Sums of squares for the gap of a 6-state chain with a matrix-product ground state

On an infinite chain with the states |0⟩, |1⟩, |2⟩, |3⟩, |4⟩, |5⟩, Ω has amplitudes ⋯A(s₁)A(s₂)⋯, where
A(0) = [[1,0,0], [0,−1,0], [0,0,0]]
A(1) = [[2,0,0], [0,2,0], [0,0,−2]]
A(2) = [[0,1,0], [0,0,−2], [0,0,0]]
A(3) = [[0,0,2], [0,0,0], [0,0,0]]
A(4) = [[0,0,0], [0,0,0], [1,0,0]]
A(5) = [[0,0,0], [1,0,0], [0,1,0]]
In H = Σhᵢ, each h = P₁ + 2P₂ + 2P₃ + P₄ + 3P₅ + P₆ acts on 2 adjacent sites. The P's project on the spans of these vectors:
P₁: |04⟩; |23⟩; |30⟩; |32⟩; |33⟩; |44⟩; |45⟩; |54⟩
P₂: |01⟩ − |10⟩; |00⟩ − |01⟩ + |25⟩ − |43⟩ − |52⟩; |00⟩ + |25⟩ − |34⟩ + |43⟩ + |52⟩; |00⟩ + |10⟩ − |25⟩ − |34⟩ − |43⟩ − |52⟩; 3|00⟩ − |11⟩ − |25⟩ + |34⟩ + |43⟩ − |52⟩
P₃: |02⟩ + |20⟩ − |53⟩; |02⟩ − |20⟩ − |21⟩ + |53⟩; |02⟩ − |20⟩ − |35⟩ − |53⟩; |02⟩ + |12⟩ + |20⟩ − |35⟩ + |53⟩
P₄: |03⟩ + |22⟩; |13⟩ + |31⟩; |03⟩ − |13⟩ − |22⟩
P₅: |05⟩ + |42⟩ + |50⟩; |05⟩ + |15⟩ + |42⟩ − |50⟩; |05⟩ − |24⟩ − |42⟩ − |50⟩; |05⟩ + |24⟩ − |42⟩ + |50⟩ + |51⟩
P₆: |14⟩ + |41⟩; |40⟩ − |55⟩; |14⟩ + |40⟩ + |55⟩
Bound the bulk gap Δ.

All bounds are rounded outwards (lower ones down, upper ones up). The percentage width comes from the printed bounds, as does the percentage after “at least”, which is rounded down.

The entries of A(s₁)A(s₂) give the 2-site states that occur in Ω:
(1,1): |00⟩ + 2|01⟩ + 2|10⟩ + 4|11⟩ + |25⟩ + 2|34⟩
(1,2): |02⟩ + 2|12⟩ − |20⟩ + 2|21⟩ + 2|35⟩
(1,3): 2|03⟩ + 4|13⟩ − 2|22⟩ − 4|31⟩
(2,1): −|05⟩ + 2|15⟩ − 2|24⟩ + |50⟩ + 2|51⟩
(2,2): |00⟩ − 2|01⟩ − 2|10⟩ + 4|11⟩ − 2|25⟩ + |52⟩
(2,3): 2|02⟩ − 4|12⟩ + 4|21⟩ + 2|53⟩
(3,1): −2|14⟩ + |40⟩ + 2|41⟩ + |55⟩
(3,2): −2|15⟩ + |42⟩ − |50⟩ + 2|51⟩
(3,3): 4|11⟩ + 2|43⟩ − 2|52⟩
They span 9 of 36 dimensions. Products of length 2 span all 3×3 matrices and 3 sites have exactly 9 zero-energy states. So on any longer stretch those differ only by their end indices, and Ω is the infinite chain's only one.

The transfer map E(X) = ΣA(s)XA(s)ᵀ is [[5,1,4], [1,5,4], [1,1,4]] on X₁₁,X₂₂,X₃₃, [[3,−2], [1,−4]] on X₁₂,X₂₃ (likewise transposed) and −4 on X₁₃ (likewise transposed). From (x + 4)²(x − 2)(x − 4)(x − 8)(x² + x − 10)² = 0 its top eigenvalue is λ = 8, with left eigenvector L = diag(1, 1, 2) and right R = diag(2, 2, 1). The next in modulus is 4, so the correlation length is 1.44.

One site has density matrix [[2,0,0,0,0,0], [0,12,0,0,0,0], [0,0,3,0,0,0], [0,0,0,2,0,0], [0,0,0,0,2,0], [0,0,0,0,0,3]]/24. A single mode Σₓe^(ikx)(Oₓ − ⟨O⟩)Ω is orthogonal to Ω, so Δ is at most its energy f/S, where f and S are the Fourier sums over all x of ⟨O₀†HOₓ⟩ and of the connected Cₓ = ⟨O₀†Oₓ⟩. The 9 best distinct bounds from the |s⟩⟨t| (all of these have ⟨O⟩ = 0), with k the best multiple of π/2 or π/3 for each O:
O | C₀, C₁, C₂ | f | k | S | Δ ≤
|1⟩⟨0| | 1/12, 1/24, 1/48 | 0.0832 − 0.00620 cos k | 0 | 1/4 | 0.308
|1⟩⟨2| | 1/8, −1/48, 7/384 | 0.1277 − 0.001365 cos k | π | 125/552 | 0.570
|1⟩⟨3| | 1/12, −1/24, 1/48 | 0.0847 − (23/1500) cos k | π | 1/4 | 0.401
|1⟩⟨4| | 1/12, −1/24, 1/48 | 0.0744 − (23/1500) cos k | π | 1/4 | 0.359
|1⟩⟨5| | 1/8, −1/48, 7/384 | 0.11804 + 0.0034314 cos k | π | 125/552 | 0.507
|2⟩⟨5| | 1/8, −1/96, 1/192 | 0.212 + 0.00887 cos k | π | 1/6 | 1.22
|3⟩⟨1| | 1/2, −1/24, 1/48 | 0.910 + 0.0900 cos k | π | 2/3 | 1.23
|3⟩⟨4| | 1/12, 0, 0 | 2/15 − (1/30) cos k | 0 | 1/12 | 6/5
|4⟩⟨1| | 1/2, −1/24, 1/48 | 1.01 + 0.0894 cos k | π | 2/3 | 1.39
Optimizing a plane wave of one tensor B that replaces the A's on 1, 2 sites (45, 270 parameters, 0.2 s) gives Δ ≤ 0.221, 0.176 at k = π, 0.

Lower bounds. Let εₘ be the least nonzero level of m consecutive terms with open ends. Terms more than 1 apart commute, so their products are ≥ 0, and ‖h‖ ≤ 3. Squaring the block and adding its translates, as Knabe did, then gives Δ ≥ (mεₘ − 3)/(m − 1), which no length below makes positive. More flexibly, a semidefinite program makes Σᵢⱼhᵢhⱼ/(m − |i − j|) − γΣhᵢ/m + Y⊗1 − 1⊗Y ≥ 0 on the block, where Y acts on the excited states of m − 1 terms, within each class of strings that they connect. Over all translates Y cancels and only distant products are missing, so H² ≥ γH and Δ ≥ γ.
m | largest matrix | εₘ ≥ | unknowns in Y | γ | seconds
2 | 37 | 0.1798 | 55 | fails (≈ −0.85) | 0.09
3 | 196 | 0.2054 | 2600 | 0.0936 | 8

What mattered at m = 3. Each version of that inequality is limited by a worst block state (uncertified), whose products at distance 0, 1, … add up to about the best γ, in units of its energy. With Y = 0 it has 14, 54, 32% of its energy on successive terms, whereas Y forces equal shares.
version | % of its energy in the leading parts of h | products by distance | γ
Y = 0 | P₅: 32, P₂: 25, P₆: 17, P₃: 13, the rest: 13 | 2.025, −2.744, 0.229 | none
no products beyond distance 1 | P₂: 30, P₅: 18, P₆: 15, P₄: 15, the rest: 22 | 1.798, −2.302 | none
full | P₂: 31, P₅: 18, P₃: 17, P₄: 13, the rest: 21 | 1.8428, −1.9816, 0.2325 | 0.0936
The best trial state puts 4, 31, 19, 12, 22, 12% of its energy in P₁, P₂, P₃, P₄, P₅, P₆.

So 0.0936 ≤ Δ ≤ 0.176, a width of 47% of the upper bound. The level ε₃ exceeds Δ by at least 16%. A ring of 5 sites has gap 0.180 (uncertified), but these bounds are for the infinite chain.